Width of the third band of the optical lattice 4 cos 2x

An atom on the infinite line has H = −d²/dx² + V with V = 4 cos 2x, of period π, in recoil units. Bound the width of band 3, counting the lowest as 1.

Bounds are rounded outwards (lower ones down, upper ones up). Percentages, and bounds on the width for this V, come from the printed numbers.

V is even, so by Floquet theory gap n lies between the levels aₙ and bₙ that grow out of cos nx and sin nx. Band 3 runs from max(a₂, b₂) to min(a₃, b₃), and bounding all four as below shows that these are a₂ and b₃. Adding the amplitudes gives V ≥ v = −4.

a₂ is the second level among 1, cos 2x, cos 4x, …, where
V × 1 = 4 cos 2x
V cos 2x = 2 + 2 cos 4x
V cos 4x = 2 cos 2x + 2 cos 6x
Twice the mean of f(H − E)g, for f and g up to cos 4x, is the matrix

  [−2E, 4, 0]
  [4, 4 − E, 2]
  [0, 2, 16 − E]

At E = 5.177 its pivots in Gaussian elimination (exact in sign) are −10.4, 0.368 and −0.0378. As two are negative, min–max gives a₂ < 5.177. On the omitted waves H − E ≥ q² + v − E, where q ≥ 6 is the wave number. So the Schur complement is at least the matrix minus Σ uuᵀ/(q² + v − E), with u each wave's column of couplings. For the lower bound take E = 5.172:

omitted | u | denominator
cos 6x | (0, 0, 2) | 36 − 4 − 5.172 = 26.828

The entries that change are
(3, 3): 10.828 − 4/26.828 ≈ 10.6789

The pivots become −10.3, 0.375 and 0.00627. As only one is negative, a₂ ≥ 5.172.

b₃ is the second level among sin x, sin 3x, sin 5x, …, where
V sin x = −2 sin x + 2 sin 3x
V sin 3x = 2 sin x + 2 sin 5x
V sin 5x = 2 sin 3x + 2 sin 7x
Up to sin 5x the matrix is

  [−1 − E, 2, 0]
  [2, 9 − E, 2]
  [0, 2, 25 − E]

At E = 9.143 its pivots are −10.1, 0.251 and −0.0564. As two are negative, b₃ < 9.143. For the lower bound take E = 9.14:

omitted | u | denominator
sin 7x | (0, 0, 2) | 49 − 4 − 9.14 = 35.86

The entries that change are
(3, 3): 15.86 − 4/35.86 ≈ 15.7485

The pivots become −10.1, 0.254 and 0.0300. As only one is negative, b₃ ≥ 9.14.

So 3.963 ≤ b₃ − a₂ ≤ 3.971. With other numbers of waves in each sector:

waves | a₂ | b₃ | uncertainty/width | time
2 | [5.02, 5.47] | [9.06, 9.39] | 20% | 2 ms
3 | [5.1721, 5.1761] | [9.1404, 9.1422] | 0.15% | 2 ms
4 | [5.1726645, 5.1726727] | [9.1406276, 9.1406299] | 0.00026% | 3 ms

The width therefore lies in [3.9679549, 3.9679654], about 79% of the free value 9 − 4. Against b₃ ≈ 9.1406277 (from a more precise calculation), the upper bound from three waves, 9.1421526, is 0.0015249 too high and the lower one, 9.1404588, is 0.0001689 too low. Aronszajn's projection of V − v on the same waves leaves it 0.0000788 too low.

A band's Wannier function is centred on x = 0 if its two edges have the same parity, and on π/2 otherwise (Kohn, Zak). Certified with up to 24 waves, and rounded outwards:

band | bottom | top | centre
1 | a₀ ≥ −1.51396 | b₁ ≤ −1.39067 | π/2
2 | a₁ ≥ 2.37919 | b₂ ≤ 3.67224 | π/2
3 | a₂ ≥ 5.17266 | b₃ ≤ 9.14063 | π/2
4 | a₃ ≥ 9.37032 | b₄ ≤ 16.12769 | π/2
5 | a₄ ≥ 16.14120 | b₅ ≤ 25.08335 | π/2

Changing one amplitude:

amplitude of cos 2x | width of band 3
1 | [4.91, 4.92]
2 | [4.67, 4.68]
4 | [3.96, 3.97]
8 | [2.43, 2.44]